The head of the 3 ← 0 band of ²³Na¹⁰⁹Ag

For the ¹Σ⁺ state of ²³Na¹⁰⁹Ag, let ρ = r/(2.667 Å) > 0 be the scaled bond length and z = 1 − 1/ρ. At rotational quantum number J, in cm⁻¹,

H_J = 0.1248(−d²/dρ² + J(J + 1)/ρ²) + V, V = 79400z² − 49000z³ − 4000z⁴ − 84000z⁵ + 1000000z⁶.

The constant B = 0.1248 belongs to the reduced mass 18.983 u. V was fitted to CCSD(T)/def2-TZVPP energies from 2.33 to 3.18 Å (rms error 0.5 cm⁻¹ about its unrounded minimum) and made to keep a single well outside that range; the rounded numbers define H_J.

Its eigenvalues are E(v, J), v = 0, 1, …. The R branch has lines R(J) = E(3, J + 1) − E(0, J). Find a J at which they stop rising and turn back, and prove it. All claims are about this model, not about experiment.

Bounds, including derived ones, are rounded outwards (lower ones down, upper ones up). Widths come from the rounded bounds, not all of which are printed.

An uncertified grid solution has rotational constants B₀ = 0.124420 and B₃ = 0.122156. With m = J + 1 the lines are then near 589.05 + 0.246576m − 0.002264m², highest at J ≈ 53.46. The centrifugal term −4Dm³, with D = 0.1248²/79400 = 1.96×10⁻⁷, moves this to 52.0, and the grid's own lines peak at J = 52. A proof needs opposite signs for

R(52) − R(51) = E(3, 53) − E(3, 52) − E(0, 52) + E(0, 51),
R(53) − R(52) = E(3, 54) − E(3, 53) − E(0, 53) + E(0, 52).

Upper bounds alone decide neither. Sharp lower bounds up to v = 3 need a rough one on v = 4. Sturm's theorem gives V ≥ 69400z² on z < 1. This Kratzer potential has the exact levels 69400·(1 − g/n²), with g = 69400/0.1248 = 556089.744 and n = v + ½ + √(g + (J + ½)²). Hence E(4, 51) ≥ 1153.6 (n = 751.990464), E(4, 52) ≥ 1166.2 (n = 752.060027), E(4, 53) ≥ 1179 (n = 752.130921) and E(4, 54) ≥ 1192.1 (n = 752.203145).

At J = 53, the 4 functions ρ^(793.4 + k) exp(−784ρ), k = 0, 1, 2, 3, have Ritz values θ = 453.90076, 649.46594, 843.69430, 1036.61734, rounded up. The residuals (H − θᵢ)φᵢ of the Ritz vectors have the Gram matrix

G ≈ [0.476940, −2.53068, 0.108585, 0.166927; −2.53068, 13.6696, −3.49645, 0.973920; 0.108585, −3.49645, 36.7917, −13.3277; 0.166927, 0.973920, −13.3277, 71.2127].

The distances to 1179 are d = 725.099, 529.534, 335.306, 142.383. Lehmann's lower bounds are the eigenvalues of the matrix form of Temple's formula,

θᵢδᵢⱼ − Gᵢⱼ/√(dᵢdⱼ) ≈ [453.90010, 0.00408, −0.00022, −0.00052; 0.00408, 649.44012, 0.00830, −0.00355; −0.00022, 0.00830, 843.58457, 0.06100; −0.00052, −0.00355, 0.06100, 1036.11719],

namely E(0, 53) ≥ 453.90009, E(1, 53) ≥ 649.44011, E(2, 53) ≥ 843.58455 and E(3, 53) ≥ 1036.11720.

The table's first two rows take their upper bounds from ρ^793.4 to ρ^796.4, times exp(−784ρ), and each later row adds one power at either end. Widths of enclosures are relative to 2B = 0.2496, the spacing of lines near the band's origin. Bounds that are not printed are kept to 7 decimals. Lehmann's times leave out optimizing the Kratzer potential and the exponents.

lower bounds | width of E(0, 53) | width of E(3, 53) | R(52) − R(51) | R(53) − R(52) | time
Kratzer | 2510% | 15700% | [−46, 46] | [−46, 46] | 300 ms
Lehmann, 4 functions | 0.27% | 200% | [−0.6, 0.6] | [−0.6, 0.6] | 30 ms
Lehmann, 6 functions | 0.00012% | 194% | [−0.48, 0.50] | [−0.49, 0.49] | 30 ms
Lehmann, 8 functions | 4.0×10⁻⁵% | 0.10% | [0.00424, 0.00477] | [−0.00041, 0.00011] | 30 ms
Lehmann, 10 functions | 4.0×10⁻⁵% | 0.00012% | [0.0045061, 0.0045068] | [−0.0001481, −0.0001470] | 40 ms

Both signs are first decided with 10 functions. The last row gives

J | E(0, J) | E(3, J + 1) | R(J)
51 | [427.9979469, 427.9979470] | [1023.6632365, 1023.6632367] | [595.6652895, 595.6652898]
52 | [440.8278524, 440.8278525] | [1036.4976484, 1036.4976487] | [595.6697959, 595.6697963]
53 | [453.9001527, 453.9001528] | [1049.5698010, 1049.5698016] | [595.6696482, 595.6696489]

So the R branch of ²³Na¹⁰⁹Ag turns back at J = 52, about 6.62 cm⁻¹ above the band's origin. The rigid estimate 53.46 is 1 line too late, and the corrected one, 52.0, names the right line.

Gaps and ratios use the printed bounds unless stated. Intermediate decimals and uncertified values are each rounded from full precision, but the formula for the lines and both estimates of J use the printed constants.